Where the heavier nuclei go in HeH₄⁵⁺ as a piece of the body-centred cubic lattice

Sites 1–5 are fixed at (0,1,1), (1,0,0), (2,1,1), (2,3,1) and (3,2,2), in units of 1.6/√3. Arrangement I has He on 1; II has He on 2; III has He on 3. The other sites hold protons. An electron in ℝ³ has H = −½Δ − Σ Zᵢ/rᵢ in atomic units, Zᵢ being the 5 charges and rᵢ its distances to them. How do I, II and III rank by the ground energy E, and by E + U with the nuclear repulsion U?

Bounds are rounded outwards (lower ones down, upper ones up). Differences and the percentage come from the printed bounds.

First, each one's point group, its repulsion, and the upper bound from an atomic orbital exp(−Zᵢrᵢ) on the best site:
I (C₁): U = 5/1.6 + 3/√(10.24/3) + 2/√(20.48/3) + 3/√(28.16/3) + 1/3.2 is in [6.80594, 6.80595]. Site 1 feels the potential 1/1.6 + 1/1.85 + 1/2.61 + 1/3.06 ≈ 1.88, and gives E ≤ −3.86.
II (C₁): U = 6/1.6 + 2/√(10.24/3) + 1/√(20.48/3) + 3/√(28.16/3) + 2/3.2 is in [6.81945, 6.81946]. Site 2 feels the potential 2/1.6 + 1/3.06 + 1/3.2 ≈ 1.89, and gives E ≤ −3.88.
III (C₂): U = 6/1.6 + 4/√(10.24/3) + 1/√(20.48/3) + 2/√(28.16/3) + 1/3.2 is in [7.26308, 7.26309]. Site 3 feels the potential 2/1.6 + 2/1.85 ≈ 2.33, and gives E ≤ −4.32.

By Lieb's monotonicity theorem, E can't fall if none of the 10 distances shrinks. No matching of equal nuclei does that for any two of I, II and III.

Write E = −k²/2. Relative to −½Δ + k²/2, each k/rᵢ has the eigenvalue 1/n on the nth shell of Sturmians (hydrogen orbitals with exponent k) about its site. Raising these to 1/(N+1) past shell N can only strengthen the attraction, and dropping them only weaken it, so finite matrices enclose E (Birman–Schwinger). The table has these enclosures, and how many of the 3 pairs they order.
N | I | II | III | by E | by E+U | time
2 | [−5.58, −2.68] | [−5.60, −2.72] | [−5.61, −2.89] | 0 | 0 | 90 ms
4 | [−4.29, −3.58] | [−4.34, −3.57] | [−4.54, −4.05] | 0 | 0 | 0.1 s
6 | [−4.08, −3.84] | [−4.11, −3.85] | [−4.42, −4.27] | 2 | 0 | 0.5 s
9 | [−4.010, −3.930] | [−4.035, −3.948] | [−4.382, −4.331] | 2 | 2 | 5.8 s

N = 9 leaves open I/II in E, and I/II in E + U. The ground state is invariant under its point group, and the same shells give a floor ρ under the second invariant level. So an invariant Gaussian trial function with variance σ² has Temple's E ≥ ⟨H⟩ − σ²/(ρ − ⟨H⟩).
I: 565 functions (28 s) give E ≤ ⟨H⟩ ≤ −3.977687 and σ² ≤ 0.000130; with ρ = −3.17, E(I) ≥ −3.977687 − 0.000130/0.807687 ≥ −3.97785.
II: 565 functions (26 s) give E ≤ ⟨H⟩ ≤ −4.000680 and σ² ≤ 0.000124; with ρ = −3.15, E(II) ≥ −4.000680 − 0.000124/0.85068 ≥ −4.00083.

With the best bounds above, the differences in E are II − III in [0.330, 0.382] and I − II in [0.02283, 0.02315]. So III < II < I. The widest enclosure is 14% of the least difference between III and I, 0.35315. The differences in E + U are I − II in [0.00931, 0.00965] and III − I in [0.052, 0.104]. So II < I < III. II beats I although its nuclei repel more.